Fe²⁴⁺ in a plasma of screening length 25/13

In atomic units and in the continuum, two electrons around a fixed nucleus have H = Σ (pᵢ²/2 − 26y(rᵢ)) + Σ y(rᵢⱼ), with y = e^(−0.52r)/r and one pair. Bound the lowest energy E.

Final and intermediate bounds are rounded outwards (lower ones down, upper ones up). Gaps come from the printed bounds.

1. Hulthén's potential. The s levels of Hulthén's −26δ/(e^(δr) − 1) are −(26/k − kδ/2)₊²/2, for k = 1, 2, …. The same formula with k > ℓ bounds the others, as lowering the centrifugal 1/r² to δ²/(4 sinh²(δr/2)) keeps it solvable. With δ = 0.52 that potential lies below −26y, so without repulsion E ≥ −2·25.74²/2 ≥ −662.55.
δ = 1.04 fits better: with x = 0.52r, y exceeds δ/(e^(δr) − 1) by 0.52e^(−x)(1/x − 1/sinh x) ≤ 0.52x·e^(−x)/6 < 0.52/16. That costs at most 0.845 a particle, and E ≥ −2·(25.48²/2 + 0.845) ≥ −650.93.

2. Bazley's projection. That potential's ground state is (e^(−25.48r) − e^(−26.52r))/r, at −324.6152, and everything else lies at least 253.0944 higher. In it
⟨e^(0.52r)⟩ = (1/50.44 − 2/51.48 + 1/52.52)/(1/50.96 − 2/52 + 1/53.04) ≤ 1.031,
⟨r·e^(0.52r)⟩ = (1/50.44² − 2/51.48² + 1/52.52²)/(1/50.96 − 2/52 + 1/53.04) ≤ 0.06008.
As 1/y(r₁₂) ≤ (r₁ + r₂)e^(0.52(r₁ + r₂)), Cauchy–Schwarz makes y(r₁₂) at least 1/(2·1.031·0.06008) ≥ 8.072 times the projector on two such orbitals. With n particles in the orbital, the extra energy is at least 8.072 (n = 2), 253.0944 (n = 1) or 2·253.0944 (n = 0). So E ≥ −650.93 + 8.072 ≥ −642.86.

3. Trial states. In e^(−26r), ⟨y(r)⟩ = 4·26³/52.52² ≥ 25.4876. The distance u = r₁₂ has the density (8788u² + 456976u³ + 23762752u⁴/3)e^(−52u), so ⟨y(r₁₂)⟩ = 26³/(2·52.52²) + 2·26⁴/52.52³ + 4·26⁵/52.52⁴ ≤ 15.742. Hence E ≤ 2·(26²/2 − 26·25.4876) + 15.742 ≤ −633.61.
In e^(−25.7r), ⟨y(r)⟩ = 4·25.7³/51.92² ≥ 25.1877 and ⟨y(r₁₂)⟩ = 25.7³/(2·51.92²) + 2·25.7⁴/51.92³ + 4·25.7⁵/51.92⁴ ≤ 15.554. Hence E ≤ 2·(25.7²/2 − 26·25.1877) + 15.554 ≤ −633.71.

Result: −642.86 ≤ E ≤ −633.71. Relative to the trial state's total binding, 633.71, the gaps are 4.6% (δ = 0.52), 2.7% (δ = 1.04) and 1.4% (Bazley). With one particle fewer the energy is at least −(324.6152 + 0.845) ≥ −325.47, so the last one is bound by at least 308.24.

Second case. Two electrons around a fixed nucleus have H = Σ (pᵢ²/2 − 26y(rᵢ)) + Σ y(rᵢⱼ), with y = e^(−1.3r)/r and one pair.

1. Hulthén's potential. With δ = 1.3 that potential lies below −26y, so without repulsion E ≥ −2·25.35²/2 ≥ −642.63.
δ = 2.6 fits better: with x = 1.3r, y exceeds δ/(e^(δr) − 1) by 1.3e^(−x)(1/x − 1/sinh x) ≤ 1.3x·e^(−x)/6 < 1.3/16. That costs at most 2.113 a particle, and E ≥ −2·(24.7²/2 + 2.113) ≥ −614.32.

2. Bazley's projection. That potential's ground state is (e^(−24.7r) − e^(−27.3r))/r, at −305.045, and everything else lies at least 250.965 higher. In it
⟨e^(1.3r)⟩ = (1/48.1 − 2/50.7 + 1/53.3)/(1/49.4 − 2/52 + 1/54.6) ≤ 1.080,
⟨r·e^(1.3r)⟩ = (1/48.1² − 2/50.7² + 1/53.3²)/(1/49.4 − 2/52 + 1/54.6) ≤ 0.06397.
As 1/y(r₁₂) ≤ (r₁ + r₂)e^(1.3(r₁ + r₂)), Cauchy–Schwarz makes y(r₁₂) at least 1/(2·1.080·0.06397) ≥ 7.237 times the projector on two such orbitals. With n particles in the orbital, the extra energy is at least 7.237 (n = 2), 250.965 (n = 1) or 2·250.965 (n = 0). So E ≥ −614.32 + 7.237 ≥ −607.09.

3. Trial states. In e^(−26r), ⟨y(r)⟩ = 4·26³/53.3² ≥ 24.7471. The distance u = r₁₂ has the density (8788u² + 456976u³ + 23762752u⁴/3)e^(−52u), so ⟨y(r₁₂)⟩ = 26³/(2·53.3²) + 2·26⁴/53.3³ + 4·26⁵/53.3⁴ ≤ 15.018. Hence E ≤ 2·(26²/2 − 26·24.7471) + 15.018 ≤ −595.83.
In e^(−25.6r), ⟨y(r)⟩ = 4·25.6³/52.5² ≥ 24.3478 and ⟨y(r₁₂)⟩ = 25.6³/(2·52.5²) + 2·25.6⁴/52.5³ + 4·25.6⁵/52.5⁴ ≤ 14.769. Hence E ≤ 2·(25.6²/2 − 26·24.3478) + 14.769 ≤ −595.95.

Result: −607.09 ≤ E ≤ −595.95. Relative to the trial state's total binding, 595.95, the gaps are 7.8% (δ = 1.3), 3.1% (δ = 2.6) and 1.9% (Bazley). With one particle fewer the energy is at least −(305.045 + 2.113) ≥ −307.16, so the last one is bound by at least 288.79.

Third case. Two electrons around a fixed nucleus have H = Σ (pᵢ²/2 − 26y(rᵢ)) + Σ y(rᵢⱼ), with y = e^(−2.6r)/r and one pair.

1. Hulthén's potential. With δ = 2.6 that potential lies below −26y, so without repulsion E ≥ −2·24.7²/2 = −610.09.
δ = 5.2 fits better: with x = 2.6r, y exceeds δ/(e^(δr) − 1) by 2.6e^(−x)(1/x − 1/sinh x) ≤ 2.6x·e^(−x)/6 < 2.6/16. That costs at most 4.225 a particle, and E ≥ −2·(23.4²/2 + 4.225) = −556.01.

2. Bazley's projection. That potential's ground state is (e^(−23.4r) − e^(−28.6r))/r, at −273.78, and everything else lies at least 243.36 higher. In it
⟨e^(2.6r)⟩ = (1/44.2 − 2/49.4 + 1/54.6)/(1/46.8 − 2/52 + 1/57.2) ≤ 1.168,
⟨r·e^(2.6r)⟩ = (1/44.2² − 2/49.4² + 1/54.6²)/(1/46.8 − 2/52 + 1/57.2) ≤ 0.07144.
As 1/y(r₁₂) ≤ (r₁ + r₂)e^(2.6(r₁ + r₂)), Cauchy–Schwarz makes y(r₁₂) at least 1/(2·1.168·0.07144) ≥ 5.992 times the projector on two such orbitals. With n particles in the orbital, the extra energy is at least 5.992 (n = 2), 243.36 (n = 1) or 2·243.36 (n = 0). So E ≥ −556.01 + 5.992 ≥ −550.02.

3. Trial states. In e^(−26r), ⟨y(r)⟩ = 4·26³/54.6² ≥ 23.5827. The distance u = r₁₂ has the density (8788u² + 456976u³ + 23762752u⁴/3)e^(−52u), so ⟨y(r₁₂)⟩ = 26³/(2·54.6²) + 2·26⁴/54.6³ + 4·26⁵/54.6⁴ ≤ 13.911. Hence E ≤ 2·(26²/2 − 26·23.5827) + 13.911 ≤ −536.38.
In e^(−25.5r), ⟨y(r)⟩ = 4·25.5³/53.6² ≥ 23.0861 and ⟨y(r₁₂)⟩ = 25.5³/(2·53.6²) + 2·25.5⁴/53.6³ + 4·25.5⁵/53.6⁴ ≤ 13.603. Hence E ≤ 2·(25.5²/2 − 26·23.0861) + 13.603 ≤ −536.62.

Result: −550.02 ≤ E ≤ −536.62. Relative to the trial state's total binding, 536.62, the gaps are 13.7% (δ = 2.6), 3.6% (δ = 5.2) and 2.5% (Bazley). With one particle fewer the energy is at least −(273.78 + 4.225) ≥ −278.01, so the last one is bound by at least 258.61.